Making a bootstrap see the offset charge of a loop of three Josephson junctions

Superconducting islands 1 and 2 and the ground, 0, are joined by the junctions 1–0 (two pairs at a time), 1–2 (two pairs at a time) and 2–0. A junction of the default area, 1, has capacitance C and Josephson energy 2, in units of e²/2C. A further capacitance C joins 2–0. H = 4(n − g)ᵀc⁻¹(n − g) + V, where c is the capacitance matrix in units of C, nⱼ = −i ∂/∂φⱼ counts Cooper pairs, with no cut-off, the offset charges are g = (0.5, 0.5), and
  V = −2 cos φ₂ − 2 cos 2φ₁ − 2 cos(2φ₁ − 2φ₂).
Bound the ground energy E₀.

Bounds, including those on ε and the shift, are rounded outwards (lower ones down, upper ones up). Gaps and percentages come from the printed numbers.

Here c = [2, −1; −1, 3], so the charging energy at g = 0 is 2.4n₁² + 1.6n₁n₂ + 1.6n₂². With the offsets it is 2.4n₁² + 1.6n₁n₂ + 1.6n₂² − 3.2n₁ − 2.4n₂ + 1.4. With uⱼ = exp(iφⱼ), n − g has the same commutators as n, so squares alone can't prove more than the ground energy at g = 0. But charges are integers, which makes each of these products P nonnegative:
  n₁(n₁ − 1), n₂(n₂ − 1), (n₁ + n₂ − 1)(n₁ + n₂ − 2), (n₁ − n₂)(n₁ − n₂ − 1)

The bound that ignores the offset is min ε, where ε is the local energy of any exp F at g = 0. Take
  F = 0.66 cos φ₂ + 0.17 cos 2φ₁ + 0.17 cos(2φ₁ − 2φ₂)
  ∂₁F = −0.34 sin 2φ₁ − 0.34 sin(2φ₁ − 2φ₂)
  ∂₂F = −0.66 sin φ₂ + 0.34 sin(2φ₁ − 2φ₂)
  ε = −0.62592 − 0.944 cos φ₂ − 0.368 cos 2φ₁ + 0.16352 cos 2φ₂ + 0.17952 cos(2φ₁ + φ₂) − 0.35904 cos(2φ₁ − φ₂) + 0.13872 cos 4φ₁ − 0.368 cos(2φ₁ − 2φ₂) + 0.17952 cos(2φ₁ − 3φ₂) + 0.18496 cos(4φ₁ − 2φ₂) + 0.13872 cos(4φ₁ − 4φ₂)
A sum of squares proves ε ≥ −2.1, so E₀ ≥ −2.1. With more harmonics,
  F = 0.81 cos φ₂ + 0.19 cos 2φ₁ − 0.02 cos(2φ₁ + φ₂) + 0.05 cos(2φ₁ − φ₂) + 0.19 cos(2φ₁ − 2φ₂) − 0.02 cos(2φ₁ − 3φ₂) − 0.01 cos(4φ₁ − 2φ₂)
  ε = −0.8888 − 0.77088 cos φ₂ − 0.09376 cos 2φ₁ + 0.30984 cos 2φ₂ − 0.04496 cos(2φ₁ + φ₂) − 0.08448 cos(2φ₁ − φ₂) + 0.03648 cos 3φ₂ + 0.16528 cos 4φ₁ − 0.05184 cos(2φ₁ + 2φ₂) − 0.09376 cos(2φ₁ − 2φ₂) − 0.00064 cos 4φ₂ − 0.04256 cos(4φ₁ + φ₂) + 0.05776 cos(4φ₁ − φ₂) − 0.04496 cos(2φ₁ − 3φ₂) + 0.00288 cos(4φ₁ + 2φ₂) − 0.07832 cos(4φ₁ − 2φ₂) − 0.05184 cos(2φ₁ − 4φ₂) + 0.0032 cos(6φ₁ − φ₂) + 0.05776 cos(4φ₁ − 3φ₂) − 0.0304 cos(6φ₁ − 2φ₂) + 0.16528 cos(4φ₁ − 4φ₂) − 0.008 cos(6φ₁ − 3φ₂) − 0.04256 cos(4φ₁ − 5φ₂) − 0.0304 cos(6φ₁ − 4φ₂) + 0.00288 cos(4φ₁ − 6φ₂) + 0.0032 cos(6φ₁ − 5φ₂) + 0.0016 cos(8φ₁ − 4φ₂)
Now ε ≥ −1.67, so E₀ ≥ −1.67. On the charge states (−1, 1), (−1, 2), (1, −1), (1, 0), (1, 1),
  H = [4.6, −1, −1, 0, −1; −1, 5.4, 0, −1, 0; −1, 0, 3, −1, 0; 0, −1, −1, 0.6, −1; −1, 0, 0, −1, 1.4],
and the vector (0.23, 0.21, 0.34, 1, 0.62) gives E₀ ≤ −0.57.

Level L imposes ⟨O†O⟩ ≥ 0 on products of up to L of V's exponentials, or up to L − 1 and one charge, and ⟨O†PO⟩ ≥ 0 on products of up to L − 1. The duals are checked exactly. The gap is the distance to the best upper bound, relative to the shift E₀(g) − E₀(0) ≈ 0.378.

L | free moments | lower bound without P | with P | gap | seconds
1 | 21 | −1.84 | −1.84 | 2.2 | 0.04
2 | 113 | −1.4236 | −1.2703 | 0.66 | 0.5

A trial state with all |nⱼ| ≤ 15 gives E₀ ≤ −1.02. At g = 0, the last bound without P and a similar trial state put E₀(0) in [−1.4236, −1.4069], so the shift lies in [0.136, 0.404]. At level 2 the heaviest term with P is about 0.76 O†PO, with P = n₁(n₁ − 1) and O ≈ 1 − 0.1u₁² − 0.1u₁⁻² − 0.1u₁²u₂⁻² − 0.1u₁⁻²u₂², rounded to tenths and without any smaller terms.

kept at level 2 (selected cases) | lower bound | part of the full gain
no P | −1.4236 | 0%
only ⟨P⟩ ≥ 0 | −1.4235 | 0.07%
only single islands' P | −1.2703 | 100%
only P = n₁(n₁ − 1) | −1.2714 | 99.3%
only P = n₂(n₂ − 1) | −1.4135 | 6.6%
only P = (n₁ + n₂ − 1)(n₁ + n₂ − 2) | −1.4236 | 0%
everything | −1.2703 | 100%

As the first offset varies, with the products P shifted to follow it:

g₁ | E₀, from level 2 and a trial state
0 | [−1.412, −1.385]
0.1 | [−1.408, −1.370]
0.2 | [−1.382, −1.326]
0.3 | [−1.338, −1.252]
0.4 | [−1.30, −1.15]